Binary alloy on the compressed body-centred tetragonal lattice, with V₁, V₂, V₃, V₄ and V₅

The infinite compressed body-centred tetragonal lattice consists of the integer points (x, y, z) with all three coordinates even or all odd, with metric R² = 2x² + 2y² + z². Each site has an occupation n = 0 or 1, and H = Σ V nᵢnⱼ, counting each pair once, with couplings labelled by symmetry class. A solute atom has n = 1, and a host atom n = 0.

class | R² | example | pairs per site
1 | 4 | (0,0,0) to (0,0,2) | 1
2 | 5 | (0,0,0) to (1,1,1) | 4
3 | 8 | (0,0,0) to (2,0,0) | 2
4 | 12 | (0,0,0) to (2,0,2) | 4
5 | 13 | (0,0,0) to (1,1,3) | 4

Bound the least energy per site E₀ at each concentration θ from 0 to 1/2, for (V₁, V₂, V₃, V₄, V₅) = (20, 9, −8, 15, 20), (10, 6, 4, 1, 2) and (5, −2, 2, 2, 3).

With spatial averages θ = ⟨n⟩ and P = ⟨nᵢnⱼ⟩, the energy per site is E = V₁P₁ + 4V₂P₂ + 2V₃P₃ + 4V₄P₄ + 4V₅P₅. An inequality that holds in every state of a small cluster can be averaged over all the cluster's symmetry images. That makes it a linear constraint on these moments in any configuration, periodic or not. Below, a, b, c, … are the values on a cluster's sites, in order, and brackets give the classes of their pairs. Coexisting domains of two structures attain the chord between their points (θ, E). Kanamori's method proves a chord to be E₀ by writing E minus the chord as a sum of nonnegative terms.

For (20, 9, −8, 15, 20), E = 20P₁ + 36P₂ − 16P₃ + 60P₄ + 80P₅. A search of periodic cells suggests these structures, with moments (θ, P₁, P₂, P₃, P₄, P₅):
I: the pure host; (0, 0, 0, 0, 0, 0); E = 0
II: solute atoms only where z ≡ 0 mod 4 (4-site cell, space group P4/mmm); (1/4, 0, 0, 1/4, 0, 0); E = −4
III: solute atoms only where z ≡ 0, 1 mod 5 (5-site cell, space group I4/mmm); (2/5, 0, 1/5, 2/5, 0, 0); E = 4/5
IV: solute atoms only where z ≡ 0, 1, 2 mod 6 (6-site cell, space group P4/mmm); (1/2, 1/6, 1/3, 1/2, 1/6, 0); E = 52/3

On the pair a (0,0,0), b (2,0,0) [in class 3], L₁ = ⟨b(1−a)⟩ = θ − P₃ ≥ 0.
Chord I–II is exact, as E + 16θ = 16L₁ + 20P₁ + 36P₂ + 60P₄ + 80P₅ ≥ 0.
On the tetrahedron a (1,−1,−1), b (0,0,0), c (1,1,1), d (2,0,2) [ab, bc, cd in class 2; ac, bd in 4; ad in 5], the integer N = a+b+c+d has ⟨N⟩ = 4θ and ⟨N²⟩ = 4θ + 6P₂ + 4P₄ + 2P₅, so (N−1)(N−2) ≥ 0 gives L₂ = 1 − 4θ + 3P₂ + 2P₄ + P₅ ≥ 0.
Chord II–III is exact, as E − (32θ − 12) = 16L₁ + 12L₂ + 20P₁ + 36P₄ + 68P₅ ≥ 0.
On (0,0,0), (1,1,1), (0,0,2) [ac in 1; ab, bc in 2], (a−b+c)(a−b+c−1) ≥ 0 gives L₃ = θ + P₁ − 2P₂ ≥ 0.
On (0,0,0), (2,0,0), (0,0,2) [ac in 1; ab in 3; bc in 4], (a−b+c)(a−b+c−1) ≥ 0 gives L₄ = θ + P₁ − P₃ − P₄ ≥ 0.
On (0,0,−2), (2,0,0), (1,1,1) [bc in 2; ab in 4; ac in 5], (a+b+c−1)(a+b+c−2) ≥ 0 gives L₅ = 1 − 3θ + P₂ + P₄ + P₅ ≥ 0.
Chord III–IV is exact, as E − ((496/3)θ − 196/3) = (32/3)L₁ + (44/3)L₃ + (16/3)L₄ + (196/3)L₅ + (44/3)P₅ ≥ 0.

The formation energies E − 180θ are −49 (II), −356/5 (III) and −218/3 (IV). A linear program at fixed θ also bounds E₀, starting from the range that the one-site moment leaves each term alone (Fréchet's inequalities). The table gives its bound at the θ of II, III and IV as larger clusters are admitted, and the worst gap there, relative to the 28 by which III beats a random arrangement with the same θ, which has E = 144/5.

θ | 1/4 | 2/5 | 1/2 | gap
each term alone (Fréchet) | −4 | −32/5 | −8 | 90%
plus L on ≤ 3 sites | −4 | 4/5 | 52/3 | 0
plus L on ≤ 4 sites | −4 | 4/5 | 52/3 | 0

For (10, 6, 4, 1, 2), E = 10P₁ + 24P₂ + 8P₃ + 4P₄ + 8P₅. The candidates are:
I: θ = 0, E = 0
V: solute atoms only where 2x + 2y + z ≡ 0 mod 8 (8-site cell, space group I4/mmm); (1/8, 0, 0, 0, 0, 0); E = 0
VI: solute atoms only where x + y + z ≡ 0 mod 4 (4-site cell, space group I4/mmm); (1/4, 0, 0, 0, 1/4, 0); E = 1
VII: solute atoms only at (0,0,0), (1,1,1), (1,3,3), with periods (2,2,0), (2,−2,0), (0,0,4) (8-site cell, space group P-4m2); (3/8, 0, 1/8, 0, 1/4, 1/8); E = 5
VIII: solute atoms only where x + y + z ≡ 0, 1 mod 4 (4-site cell, space group I4₁/amd); (1/2, 0, 1/4, 0, 1/2, 1/4); E = 10

Chord I–V is exact, as E = 10P₁ + 24P₂ + 8P₃ + 4P₄ + 8P₅ ≥ 0.
On a (1,−1,−1), b (1,1,−1), c (0,0,0), d (2,0,0), e (1,−1,1), f (1,1,1), g (0,0,2), k (2,0,2) [ae, bf, cg, dk in 1; ac, ad, bc, bd, ce, cf, de, df, eg, ek, fg, fk in 2; ab, cd, ef, gk in 3; af, be, ck, dg in 4; ag, ak, bg, bk in 5], N = a+b+c+d+e+f+g+k has ⟨N⟩ = 8θ and ⟨N²⟩ = 8θ + 8P₁ + 24P₂ + 8P₃ + 8P₄ + 8P₅, so (N−1)(N−2) ≥ 0 gives L₆ = 1 − 8θ + 4P₁ + 12P₂ + 4P₃ + 4P₄ + 4P₅ ≥ 0.
Chord V–VI is exact, as E − (8θ − 1) = L₆ + 6P₁ + 12P₂ + 4P₃ + 4P₅ ≥ 0.
On the tetrahedron a (0,0,0), b (2,0,0), c (1,−1,3), d (1,1,3) [ab, cd in 3; ac, ad, bc, bd in 5], N = a+b+c+d has ⟨N⟩ = 4θ and ⟨N²⟩ = 4θ + 4P₃ + 8P₅, so (N−1)(N−2) ≥ 0 gives L₇ = 1 − 4θ + 2P₃ + 4P₅ ≥ 0.
On the tetrahedron a (0,0,0), b (2,0,0), c (1,−1,1), d (1,1,1) [ac, ad, bc, bd in 2; ab, cd in 3], N = a+b+c+d has ⟨N⟩ = 4θ and ⟨N²⟩ = 4θ + 8P₂ + 4P₃, so (N−1)(N−2) ≥ 0 gives L₈ = 1 − 4θ + 4P₂ + 2P₃ ≥ 0.
On the parallelogram a (1,1,−1), b (0,0,0), c (1,1,1), d (0,0,2) [ac, bd in 1; ab, bc, cd in 2; ad in 5], N = a+b+c+d has ⟨N⟩ = 4θ and ⟨N²⟩ = 4θ + 4P₁ + 6P₂ + 2P₅, so (N−1)(N−2) ≥ 0 gives L₉ = 1 − 4θ + 2P₁ + 3P₂ + P₅ ≥ 0.
On the sites of L₆, N = a+b+c+d+e+f+g+k has ⟨N⟩ = 8θ and ⟨N²⟩ = 8θ + 8P₁ + 24P₂ + 8P₃ + 8P₄ + 8P₅, so (N−2)(N−3) ≥ 0 gives L₁₀ = 3 − 16θ + 4P₁ + 12P₂ + 4P₃ + 4P₄ + 4P₅ ≥ 0.
Chord VI–VII is exact, as E − (32θ − 7) = (1/4)L₇ + (3/4)L₈ + 3L₉ + L₁₀ + 2P₃ ≥ 0.
On a (0,0,−2), b (2,0,−2), c (0,0,0), d (2,0,0), e (1,−1,1), f (1,1,1) [ac, bd in 1; ce, cf, de, df in 2; ab, cd, ef in 3; ad, bc in 4; ae, af, be, bf in 5], N = a+b+c+d+e+f has ⟨N⟩ = 6θ and ⟨N²⟩ = 6θ + 4P₁ + 8P₂ + 6P₃ + 4P₄ + 8P₅, so (N−2)(N−3) ≥ 0 gives L₁₁ = 3 − 12θ + 2P₁ + 4P₂ + 3P₃ + 2P₄ + 4P₅ ≥ 0.
On the octahedron a (0,0,0), b (2,0,0), c (1,−1,1), d (1,1,1), e (0,0,2), f (2,0,2) [ae, bf in 1; ac, ad, bc, bd, ce, cf, de, df in 2; ab, cd, ef in 3; af, be in 4], N = a+b+c+d+e+f has ⟨N⟩ = 6θ and ⟨N²⟩ = 6θ + 4P₁ + 16P₂ + 6P₃ + 4P₄, so (N−2)(N−3) ≥ 0 gives L₁₂ = 3 − 12θ + 2P₁ + 8P₂ + 3P₃ + 2P₄ ≥ 0.
Chord VII–VIII is exact, as E − (40θ − 10) = L₈ + 3L₉ + (5/4)L₁₁ + (3/4)L₁₂ ≥ 0.
The formation energies E − 54θ are −27/4 (V), −25/2 (VI), −61/4 (VII) and −17 (VIII). At θ = 1/2 the linear program's bound, with Fréchet's inequalities always kept, drops from 10 to 47/5 without L₉, 326/33 without L₁₁ and 47/5 without L₁₂. No other single L matters there.

For (5, −2, 2, 2, 3), E = 5P₁ − 8P₂ + 4P₃ + 8P₄ + 12P₅. The candidates are:
I: θ = 0, E = 0
IX: solute atoms only where x + y − 2z ≡ 0 mod 5 (5-site cell, space group C2/m); (1/5, 0, 1/20, 0, 0, 0); E = −2/5
X: solute atoms only where 3x + 3y + z ≡ 0, 1, 2, 7 mod 12 (12-site cell, space group I4/mmm); (1/3, 1/12, 1/6, 1/6, 0, 0); E = −1/4
III: θ = 2/5, E = 0
XI: solute atoms only where x + y + 4z ≡ 0, 2, 4, 6, 8 mod 11 (11-site cell, space group C2/m); (5/11, 1/11, 3/11, 4/11, 1/11, 1/44); E = 8/11
IV: θ = 1/2, E = 3/2

On the sites of L₁₂, N = a+b−c−d+e+f has ⟨N⟩ = 2θ and ⟨N²⟩ = 6θ + 4P₁ − 16P₂ + 6P₃ + 4P₄, so N(N−1) ≥ 0 gives L₁₃ = 2θ + 2P₁ − 8P₂ + 3P₃ + 2P₄ ≥ 0.
Chord I–IX is exact, as E + 2θ = L₁₃ + 3P₁ + P₃ + 6P₄ + 12P₅ ≥ 0.
On a (0,0,−2), b (2,0,−2), c (1,−1,−1), d (1,1,−1), e (0,0,0), f (2,0,0), g (1,−1,1), k (1,1,1), l (0,0,2), m (2,0,2), add these lines, whose means follow the arrows:
  2(c + d + g + k) + e + f → 10θ
  3(ae + bf + el + fm) + 2(cg + dk) → 16P₁
  −2(ac + ad + bc + bd + gl + gm + kl + km) − 3(ce + cf + de + df + eg + ek + fg + fk) → −40P₂
  4ef + 2(ab + cd + gk + lm) → 12P₃
  3(af + be + em + fl) + 2(ck + dg) → 16P₄
Over 2¹⁰ states the least sum is 0, so L₁₄ = 5θ + 8P₁ − 20P₂ + 6P₃ + 8P₄ ≥ 0.
On the sites of L₁₄, add:
  −(a + b + c + d + e + f + g + k + l + m) → −10θ
  ae + bf + cg + dk + el + fm → 6P₁
  ab + cd + ef + gk + lm → 5P₃
  af + be + ck + dg + em + fl → 6P₄
  ag + ak + bg + bk + cl + cm + dl + dm → 8P₅
Over 2¹⁰ states the least sum is −2, so L₁₅ = 2 − 10θ + 6P₁ + 5P₃ + 6P₄ + 8P₅ ≥ 0.
Chord IX–X is exact, as E − ((9/8)θ − 5/8) = (1/16)L₁₃ + (3/8)L₁₄ + (5/16)L₁₅ + 3P₄ + (19/2)P₅ ≥ 0.
On a (0,0,−2), b (1,−1,−1), c (0,0,0), d (2,0,0), e (1,1,1), f (0,0,2), add:
  b + e → 2θ
  ac + cf → 2P₁
  −(ab + bc + bd + ce + de + ef) → −6P₂
  cd → P₃
  ad + be + df → 3P₄
Over 2⁶ states the least sum is 0, so L₁₆ = 2θ + 2P₁ − 6P₂ + P₃ + 3P₄ ≥ 0.
On the sites of L₁₄, add:
  −2(a + b + l + m) → −8θ
  2(ae + bf + cg + dk + el + fm) → 12P₁
  −(ac + ad + bc + bd + gl + gm + kl + km) − 2(ce + cf + de + df + eg + ek + fg + fk) → −24P₂
  2(ab + cd + ef + gk + lm) → 10P₃
  2(af + be + ck + dg + em + fl) → 12P₄
  2(ag + ak + bg + bk + cl + cm + dl + dm) → 16P₅
Over 2¹⁰ states the least sum is −4, so L₁₇ = 2 − 4θ + 6P₁ − 12P₂ + 5P₃ + 6P₄ + 8P₅ ≥ 0.
Chord X–III is exact, as E − ((15/4)θ − 3/2) = (5/24)L₁₅ + (1/4)L₁₆ + (13/24)L₁₇ + (11/4)P₄ + 6P₅ ≥ 0.
On (0,0,0), (1,1,1), (2,0,2) [ab, bc in 2; ac in 4], (a−b+c)(a−b+c−1) ≥ 0 gives L₁₈ = θ − 2P₂ + P₄ ≥ 0.
On a (0,0,−2), b (0,0,0), c (1,−1,1), d (1,1,1), e (2,0,2), f (0,0,4), add:
  −(a + b + c + d + e + f) → −6θ
  ab → P₁
  cd → P₃
  be + ef → 2P₄
  ac + ad + cf + df → 4P₅
Over 2⁶ states the least sum is −2, so L₁₉ = 2 − 6θ + P₁ + P₃ + 2P₄ + 4P₅ ≥ 0.
Chord III–XI is exact, as E − ((40/3)θ − 16/3) = (2/3)L₃ + (1/3)L₁₇ + (4/3)L₁₈ + (7/3)L₁₉ ≥ 0.
On a (0,0,0), b (2,0,0), c (0,0,2), d (1,−1,3), e (1,1,3) [ac in 1; cd, ce in 2; ab, de in 3; bc in 4; ad, ae, bd, be in 5], N = a+b+c+d+e has ⟨N⟩ = 5θ and ⟨N²⟩ = 5θ + 2P₁ + 4P₂ + 4P₃ + 2P₄ + 8P₅, so (N−2)(N−3) ≥ 0 gives L₂₀ = 3 − 10θ + P₁ + 2P₂ + 2P₃ + P₄ + 4P₅ ≥ 0.
Chord XI–IV is exact, as E − (17θ − 7) = 2L₃ + 3L₁₈ + 2L₁₉ + L₂₀ ≥ 0.
The formation energies E − 21θ are −23/5 (IX), −29/4 (X), −42/5 (III), −97/11 (XI) and −9 (IV). At θ = 1/2 the linear program's bound drops from 3/2 to 11/10 without L₁₈ and 4/3 without L₂₀. No other single L matters there.

The searches whose results were kept took 2 s.